Which solvable potential comes closest to a Song–Lin-type potential for strangeonium?

In the continuum in three dimensions, H = −2∇² + V(r), in GeV and GeV⁻¹, for two quarks of mass 0.5, with V(r) = −0.9/√r + 0.5√r. With n radial nodes, bound the levels (n = 0, ℓ = 3), (n = 1, ℓ = 2), (n = 0, ℓ = 4) and (n = 3, ℓ = 0) by pointwise comparison with solvable potentials. Errors, in brackets, are relative to the kinetic energy.

Bounds are rounded outwards (lower ones down, upper ones up). Errors and the gap come from the printed numbers.

Let U be V plus the centrifugal term. If U − W ≥ c everywhere, min–max puts each level above c plus W's level, and U − W ≤ c puts it below. Each c is proved in interval arithmetic, for rounded parameters. Only some of the forms tried are listed. On each side the last is the best, leaving aside any that barely improves on a simpler one. Errors are measured from the middle of the node count's interval.

For n = 0, ℓ = 3, U = −0.9/√r + 0.5√r + 24/r², and a validated node count gives 1.64942 < E < 1.64943, with a kinetic energy near 0.452.
- The Coulomb form, W = 2[s(s − 1)/r² − b/r], has the level 2[−b²/(2n + 2s)²]. With s = 4 and b = 3.74: W = 24/r² − 7.48/r and U − W ≥ 2.029, tightest at r ≈ 8.5. Adding 2[−(3.74/8)²] ≈ −0.4371 gives E ≥ 1.591 (13%).
- The Pöschl–Teller form, W = 2[α²s(s − 1)/sinh²(αr) − α²b(b + 1) sech²(αr)], has the level 2[−α²(b − s − 2n)²] if b > s + 2n. With α = 0.077, s = 3.52 and b = 10.4: W = 0.1051852032/sinh²(0.077r) − 1.40588448 sech²(0.077r) and U − W ≥ 2.20654, tightest at r ≈ 12. Adding 2[−(0.077·6.88)²] ≈ −0.56129 gives E ≥ 1.6452 (0.93%).
- From below, the search found no gain from moving s away from 4 in the Coulomb form.
- The oscillator form, W = 2[s(s − 1)/r² + b²r²], has the level 2[b(4n + 2s + 1)]. With s = 4 and b = 0.0506: W = 24/r² + 0.00512072r² and U − W ≤ 0.787, tightest at r ≈ 9.4. Adding 2[0.0506·9] ≈ 0.9108 gives E ≤ 1.698 (11%).
- The trigonometric Rosen–Morse form, W = 2[s(s − 1)α²/sin²(αr) − bα cot(αr)], has the level 2[−b²/(2n + 2s)² + α²(n + s)²] inside a wall at π/α. With α = 0.096, s = 4.9 and b = 4.19: W = 0.35223552/sin²(0.096r) − 0.80448 cot(0.096r) and U − W ≤ 1.5755, tightest at r ≈ 6.3 and 11. Adding 2[0.4704² − (4.19/9.8)²] ≈ 0.07695 gives E ≤ 1.6525 (0.68%).
- From above, the search found no gain from moving s away from 4 in the oscillator form.
The gap is 1.6%. This is how far the two best curves lie from U:
r | 4.7 | 6.6 | 9 | 12 | 15
probability inside r | 2% | 15% | 50% | 87% | 98%
Pöschl–Teller, below | 0.01652 | 0.00192 | 0.00259 | 0.00020 | 0.01471
trigonometric Rosen–Morse, above | 0.01244 | 0.00016 | 0.00131 | 0.00052 | 0.01722

For n = 1, ℓ = 2, U = −0.9/√r + 0.5√r + 12/r², and a validated node count gives 1.7643 < E < 1.7644, with a kinetic energy near 0.473.
- Coulomb, with s = 3 and b = 3.74: W = 12/r² − 7.48/r and U − W ≥ 2.029, tightest at r ≈ 8.5. Adding 2[−(3.74/8)²] ≈ −0.4371 gives E ≥ 1.591 (37%).
- Pöschl–Teller, with α = 0.081, s = 2.58 and b = 10.3: W = 0.0534905208/sinh²(0.081r) − 1.52726958 sech²(0.081r) and U − W ≥ 2.1813, tightest at r ≈ 13. Adding 2[−(0.081·5.72)²] ≈ −0.42933 gives E ≥ 1.751 (2.8%).
- Oscillator, with s = 3 and b = 0.044: W = 12/r² + 0.003872r² and U − W ≤ 0.9187, tightest at r ≈ 11. Adding 2[0.044·11] ≈ 0.9680 gives E ≤ 1.887 (26%).
- Trigonometric Rosen–Morse, with α = 0.1, s = 3.89 and b = 3.74: W = 0.224842/sin²(0.1r) − 0.748 cot(0.1r) and U − W ≤ 1.5898, tightest at r ≈ 4.4 and 13. Adding 2[0.489² − (3.74/9.78)²] ≈ 0.1858 gives E ≤ 1.776 (2.5%).

For n = 0, ℓ = 4, U = −0.9/√r + 0.5√r + 40/r², and a validated node count gives 1.84547 < E < 1.84548, with a kinetic energy near 0.480.
- Coulomb, with s = 5 and b = 4.88: W = 40/r² − 9.76/r and U − W ≥ 2.2718, tightest at r ≈ 10. Adding 2[−(4.88/10)²] ≈ −0.4763 gives E ≥ 1.795 (11%).
- Pöschl–Teller, with α = 0.064, s = 4.43 and b = 13: W = 0.1244766208/sinh²(0.064r) − 1.490944 sech²(0.064r) and U − W ≥ 2.44471, tightest at r ≈ 13. Adding 2[−(0.064·8.57)²] ≈ −0.60166 gives E ≥ 1.8430 (0.52%).
- Oscillator, with s = 5 and b = 0.0438: W = 40/r² + 0.00383688r² and U − W ≤ 0.9232, tightest at r ≈ 11. Adding 2[0.0438·11] ≈ 0.9636 gives E ≤ 1.887 (8.7%).
- Trigonometric Rosen–Morse, with α = 0.079, s = 6.16 and b = 5.52: W = 0.3967478592/sin²(0.079r) − 0.87216 cot(0.079r) and U − W ≤ 1.77542, tightest at r ≈ 8.0 and 13. Adding 2[0.48664² − (5.52/12.32)²] ≈ 0.07214 gives E ≤ 1.8476 (0.44%).

For n = 3, ℓ = 0, U = −0.9/√r + 0.5√r, and a validated node count gives 1.9913 < E < 1.9914, with a kinetic energy near 0.514.
- Pöschl–Teller, with α = 0.099, s = 0.75 and b = 10: W = −0.003675375/sinh²(0.099r) − 2.15622 sech²(0.099r) and U − W ≥ 2.1052, tightest at r ≈ 1.1 and 15. Adding 2[−(0.099·3.25)²] ≈ −0.2070 gives E ≥ 1.898 (18%).
- Oscillator, with s = 1 and b = 0.0357: W = 0.00254898r² and U − W ≤ 1.1317, tightest at r ≈ 14. Adding 2[0.0357·15] ≈ 1.0710 gives E ≤ 2.203 (41%).
- Trigonometric Rosen–Morse, with α = 0.11, s = 1.97 and b = 2.56: W = 0.04624378/sin²(0.11r) − 0.5632 cot(0.11r) and U − W ≤ 1.62, tightest at r ≈ 2.0 and 16. Adding 2[0.5467² − (2.56/9.94)²] ≈ 0.4651 gives E ≤ 2.086 (18%).

By these comparisons, the step from (n = 0, ℓ = 3) up to (n = 1, ℓ = 2) is between 0.098 and 0.131, which proves their order.